Local energies for the transverse-field Ising model on a tree of five sites

The bonds ⟨ij⟩ are 1–2, 2–3, 2–4, 4–5. With Pauli matrices, H = Σ J ZᵢZⱼ − Σ h Xᵢ. Enclose the lowest eigenvalue E₀ for
  (a) J = 2 on 1–2, 2–3 and 1 elsewhere; h = 2 on sites 4, 5 and 1 elsewhere
  (b) J = −1; h = 2

Bounds are rounded outwards (lower ones down, upper ones up). Percentages come from the rounded numbers as printed.

(a) No off-diagonal element is positive, so by Perron–Frobenius some ground state is nonnegative and has every symmetry. Up to the site permutation (1 3), and flipping all spins, the amplitudes (with their weights) are ψ₁ on ↑↑↑↑↑ (2), ψ₂ on ↓↑↑↑↑ (4), ψ₃ on ↑↓↑↑↑ (2), ψ₄ on ↑↑↑↓↑ (2), ψ₅ on ↑↑↑↑↓ (2), ψ₆ on ↓↓↑↑↑ (4), ψ₇ on ↓↑↓↑↑ (2), ψ₈ on ↓↑↑↓↑ (4), ψ₉ on ↓↑↑↑↓ (4), ψ₁₀ on ↑↓↑↓↑ (2), ψ₁₁ on ↑↓↑↑↓ (2), ψ₁₂ on ↑↑↑↓↓ (2). The weight w counts the configurations that share an amplitude. H is symmetric for the squared norm Σ wψ², and ⟨H⟩ = Σ wψ(Hψ)/Σ wψ². On the amplitudes, H acts as
  (Hψ)₁ = 6ψ₁ − 2ψ₂ − ψ₃ − 2ψ₄ − 2ψ₅
  (Hψ)₂ = −ψ₁ + 2ψ₂ − ψ₆ − ψ₇ − 2ψ₈ − 2ψ₉
  (Hψ)₃ = −ψ₁ − 4ψ₃ − 2ψ₆ − 2ψ₁₀ − 2ψ₁₁
  (Hψ)₄ = −2ψ₁ + 2ψ₄ − 2ψ₈ − ψ₁₀ − 2ψ₁₂
  (Hψ)₅ = −2ψ₁ + 4ψ₅ − 2ψ₉ − ψ₁₁ − 2ψ₁₂
  (Hψ)₆ = −ψ₂ − ψ₃ − 2ψ₈ − 2ψ₉ − ψ₁₂
  (Hψ)₇ = −2ψ₂ − 2ψ₇ − 2ψ₁₀ − 2ψ₁₁ − ψ₁₂
  (Hψ)₈ = −2ψ₂ − ψ₄ − 2ψ₆ − 2ψ₈ − ψ₉ − ψ₁₁
  (Hψ)₉ = −2ψ₂ − ψ₅ − 2ψ₆ − ψ₈ − ψ₁₀
  (Hψ)₁₀ = −2ψ₃ − ψ₄ − 2ψ₇ − 2ψ₉ − 4ψ₁₀
  (Hψ)₁₁ = −2ψ₃ − ψ₅ − 2ψ₇ − 2ψ₈ − 6ψ₁₁
  (Hψ)₁₂ = −2ψ₄ − 2ψ₅ − 2ψ₆ − ψ₇ + 4ψ₁₂
The row sums are −1, −5, −11, −5, −3, −7, −9, −9, −7, −11, −13, −3, so E₀ ≥ −13 (Gershgorin).

For any positive ψ, the lowest level is a weighted average of the entry-by-entry ratios Hψ/ψ, as the overlap of ψ with that nonnegative ground state shows. So the least ratio is a lower bound (Barta), while ⟨H⟩ is an upper bound. ψ = (1, 2, 4, 1, 1, 2, 3, 2, 2, 4, 5, 1) gives Hψ = (−6, −10, −39, −10, −9, −15, −29, −20, −15, −35, −49, −7), with ratios of about −6, −5, −9.75, −10, −9, −7.5, −9.67, −10, −7.5, −8.75, −9.8, −7. The least gives E₀ ≥ −10, and ⟨H⟩ = (−12 − 80 − 312 − 20 − 18 − 120 − 174 − 160 − 120 − 280 − 490 − 14)/(2 + 16 + 32 + 2 + 2 + 16 + 18 + 16 + 16 + 32 + 50 + 2) = −150/17 ≤ −8.8235.

ψ = (2, 3, 12, 3, 3, 4, 9, 5, 4, 10, 16, 3) gives Hψ = (−18, −27, −110, −24, −22, −36, −79, −47, −32, −93, −151, −17), with ratios of about −9, −9, −9.17, −8, −7.33, −9, −8.78, −9.4, −8, −9.3, −9.44, −5.67. The least gives E₀ ≥ −151/16 = −9.4375, and ⟨H⟩ = (−72 − 324 − 2640 − 144 − 132 − 576 − 1422 − 940 − 512 − 1860 − 4832 − 102)/(8 + 36 + 288 + 18 + 18 + 64 + 162 + 100 + 64 + 200 + 512 + 18) = −3389/372 ≤ −9.1102.

Hence −9.4375 ≤ E₀ ≤ −9.1102, a gap of 11% of the trial energy's depth below the best unsymmetrized configuration (at −6). Numerically (uncertified) E₀ ≈ −9.1507, so the lower bound has 88% of the slack.

(b) Now
  (Hψ)₁ = −4ψ₁ − 4ψ₂ − 2ψ₃ − 2ψ₄ − 2ψ₅
  (Hψ)₂ = −2ψ₁ − 2ψ₂ − 2ψ₆ − 2ψ₇ − 2ψ₈ − 2ψ₉
  (Hψ)₃ = −2ψ₁ + 2ψ₃ − 4ψ₆ − 2ψ₁₀ − 2ψ₁₁
  (Hψ)₄ = −2ψ₁ − 4ψ₈ − 2ψ₁₀ − 2ψ₁₂
  (Hψ)₅ = −2ψ₁ − 2ψ₅ − 4ψ₉ − 2ψ₁₁ − 2ψ₁₂
  (Hψ)₆ = −2ψ₂ − 2ψ₃ − 2ψ₈ − 2ψ₉ − 2ψ₁₂
  (Hψ)₇ = −4ψ₂ − 2ψ₁₀ − 2ψ₁₁ − 2ψ₁₂
  (Hψ)₈ = −2ψ₂ − 2ψ₄ − 2ψ₆ + 2ψ₈ − 2ψ₉ − 2ψ₁₁
  (Hψ)₉ = −2ψ₂ − 2ψ₅ − 2ψ₆ − 2ψ₈ − 2ψ₁₀
  (Hψ)₁₀ = −2ψ₃ − 2ψ₄ − 2ψ₇ − 4ψ₉ + 2ψ₁₀
  (Hψ)₁₁ = −2ψ₃ − 2ψ₅ − 2ψ₇ − 4ψ₈ + 4ψ₁₁
  (Hψ)₁₂ = −2ψ₄ − 2ψ₅ − 4ψ₆ − 2ψ₇ − 2ψ₁₂
The row sums are −14, −12, −8, −10, −12, −10, −10, −8, −10, −8, −6, −12, so E₀ ≥ −14.

ψ = (6, 5, 3, 4, 5, 4, 4, 3, 4, 3, 3, 5) gives Hψ = (−68, −52, −34, −40, −54, −40, −42, −34, −40, −32, −24, −52), with ratios of about −11.33, −10.4, −11.33, −10, −10.8, −10, −10.5, −11.33, −10, −10.67, −8, −10.4. The least gives E₀ ≥ −34/3 ≥ −11.3334, and ⟨H⟩ = (−816 − 1040 − 204 − 320 − 540 − 640 − 336 − 408 − 640 − 192 − 144 − 520)/(72 + 100 + 18 + 32 + 50 + 64 + 32 + 36 + 64 + 18 + 18 + 50) = −2900/277 ≤ −10.4693.

ψ = (20, 15, 10, 12, 15, 11, 12, 9, 11, 9, 8, 14) gives Hψ = (−214, −156, −98, −122, −158, −118, −122, −96, −118, −94, −78, −150), with ratios of about −10.7, −10.4, −9.8, −10.17, −10.53, −10.73, −10.17, −10.67, −10.73, −10.44, −9.75, −10.71. The least gives E₀ ≥ −118/11 ≥ −10.7273, and ⟨H⟩ = (−8560 − 9360 − 1960 − 2928 − 4740 − 5192 − 2928 − 3456 − 5192 − 1692 − 1248 − 4200)/(800 + 900 + 200 + 288 + 450 + 484 + 288 + 324 + 484 + 162 + 128 + 392) ≤ −10.5012.

Hence −10.7273 ≤ E₀ ≤ −10.5012, a gap of 3.5% of the trial energy's depth below the best unsymmetrized configuration (at −4). Numerically E₀ ≈ −10.5075, so the lower bound has 97% of the slack.